The ground-state spin of Fe₅Ni as a sulfide-bridged prismane

Sites 1, 3, 4, 6 are Fe²⁺ (s = 2); site 2 is Fe³⁺ (s = 5/2); site 5 is Ni²⁺ (s = 1). H = Σ J Sᵢ·Sⱼ over 12 bonds (model values, cm⁻¹):
J = 250 on 2–4, 2–6
J = 200 on 1–2, 2–3
J = 150 on 1–5, 1–6, 3–4, 3–5
J = 100 on 1–3, 4–5, 4–6, 5–6
Without diagonalizing, which total spin from 1/2 to 23/2 has the least energy E(S)? M is the total Sᶻ.

Bounds are rounded outwards (lower ones down, upper ones up). Differences and the percentage come from the printed bounds.

Lieb–Mattis fails on the loop 1–2–3–1, with its 3 antiferromagnetic bonds. A best collinear state turns 2, 5 down and frustrates 1–3, 1–6, 3–4, 4–6, for an energy −7500 + 2×2000 = −3500 and |M| = 9/2.

S(A) sums the spins on the sites A, and a ⊗ b → c gives the sizes of two spins and of their sum. In a coupled state Sᵢ acts as gᵢS(A) (projection theorem), with g = 1 at first. Joining A to B adds the energy K times the product S(A)·S(B), where K = Σ J gᵢgⱼ over the bonds between them:
  Align S(1,4) to 4: g = 1/2.
  Align S(2,5) to 7/2: g = 2/7 for s = 1 and 5/7 for s = 5/2.
  Align S(3,6) to 4: g = 1/2.
  S(1,4) with S(3,6), 4 ⊗ 4 → 5: product (30 − 20 − 20)/2 = −5, K = 2×100×(1/2)×(1/2) + 2×150×(1/2)×(1/2) = 125, energy −625; g scales by 1/2 and 1/2.
  S(1,3,4,6) with S(2,5), 5 ⊗ 7/2 → 3/2: product (3.75 − 30 − 15.75)/2 = −21, K = 2×200×(1/4)×(5/7) + 2×150×(1/4)×(2/7) + 2×250×(1/4)×(5/7) + 2×100×(1/4)×(2/7) = 1375/7, energy −4125.
So min E ≤ −625 − 4125 = −4750, with S = 3/2. A matrix-product state certifies E(3/2) ≤ −4772. Any sector with a lower bound above that is out.

Split H − 630M into solvable pieces, whose minima add up to a lower bound. M′ is a piece's own M:
  60 S₂·S(1,3,4,6) is least at 5/2 ⊗ 8 → 11/2: 60×(−22.5) = −1350
  25 S(1,2,3)² − 75M′ is least at spin 1/2: 25×0.75 − 75×(1/2) = −18.75
  35 S(1,2,6)² − 165M′ is least at spin 3/2: 35×3.75 − 165×(3/2) = −116.25; likewise S(2,3,4)²
  25 S(1,3,5)² − 150M′ is least at spin 2: 25×6 − 150×2 = −150
  40 S(1,5,6)² − 240M′ is least at spin 2: 40×6 − 240×2 = −240; likewise S(3,4,5)²
  50 S(2,4,6)² − 225M′ is least at spin 3/2: 50×3.75 − 225×(3/2) = −150
  20 S(2,5)·S(1,3,4,6) is least at 7/2 ⊗ 8 → 9/2: 20×(−31.5) = −630
Bonds in several pieces get their full J: 70 + 60 + 50 + 20 = 200 on 1–2; 2×50 = 100 on 1–3; 80 + 50 + 20 = 150 on 1–5; 80 + 70 = 150 on 1–6; 100 + 70 + 60 + 20 = 250 on 2–4; 80 + 20 = 100 on 4–5 (and bonds equivalent by symmetry). The pieces' fields total 240 + 165 + 150 + 75 = 630 on 1, 3; 225 + 2×165 + 75 = 630 on 2; 240 + 225 + 165 = 630 on 4, 6; 2×240 + 150 = 630 on 5. Subtract the squares' s(s+1) terms, 4478.75. The sum is −1350 − 18.75 − 2×116.25 − 150 − 2×240 − 150 − 630 − 4478.75 = −7490, so at M = S, E(S) ≥ −7490 + 630S. That reaches −4772 at S ≈ 4.31, and excludes S ≥ 9/2.

A moment bound minimizes ⟨H⟩ requiring only ⟨O†O⟩ ≥ 0 for spin polynomials O of a given degree (at degree 3, scalars and vectors on connected sites), and that S² acts as S(S+1) in the moments used. Optimality adds two facts about a sector's lowest state: ⟨[H, Sᵢ·Sⱼ×Sₖ]⟩ = 0, and ⟨[O, [H, O]]⟩ ≥ 0 for O = Σ c Sᵢ·Sⱼ. Certified bounds on E(S) (costs are for S = 3/2), with a dash where one wasn't run:
S | multiplets | degree 1 (9 moments, <0.1 s) ≥ | degree 2 (75, <0.1 s) ≥ | + optimality (75, 0.2 s) ≥ | + degree 3 (399, 3 s) ≥ | trial ≤
1/2 | 93 | −5706.8 | −4724.2 | −4722.7 | −4715.1 | −4714.4
3/2 | 168 | −5833.8 | −4781.0 | −4780.3 | −4772.1 | −4772.0
5/2 | 211 | −5821.4 | −4712.8 | −4712.3 | −4705.2 | −4705.1
7/2 | 218 | −5680.7 | −4519.5 | – | – | –
At S = 1/2 the degree 3 minimization didn't converge, so that bound holds but may be needlessly low.
The spins not listed are already excluded.

Degree 1 removes none; degree 2 removes S = 1/2, 5/2 and 7/2. E(3/2) is enclosed to 0.1 cm⁻¹ (0.0021% of 4772). So the ground state has S = 3/2, and not the collinear 9/2. The lowest level of another spin lies between −4715.1 + 4772 = 56.9 and −4714.4 + 4772.1 = 57.7 cm⁻¹ higher.

Uncertified mean ⟨Sᶻᵢ⟩ at M = S = 3/2 in the last relaxation (trial state in brackets): 0.83 (0.83) on {1,3}, −1.50 (−1.50) on {2}, 0.97 (0.97) on {4,6}, −0.60 (−0.60) on {5}.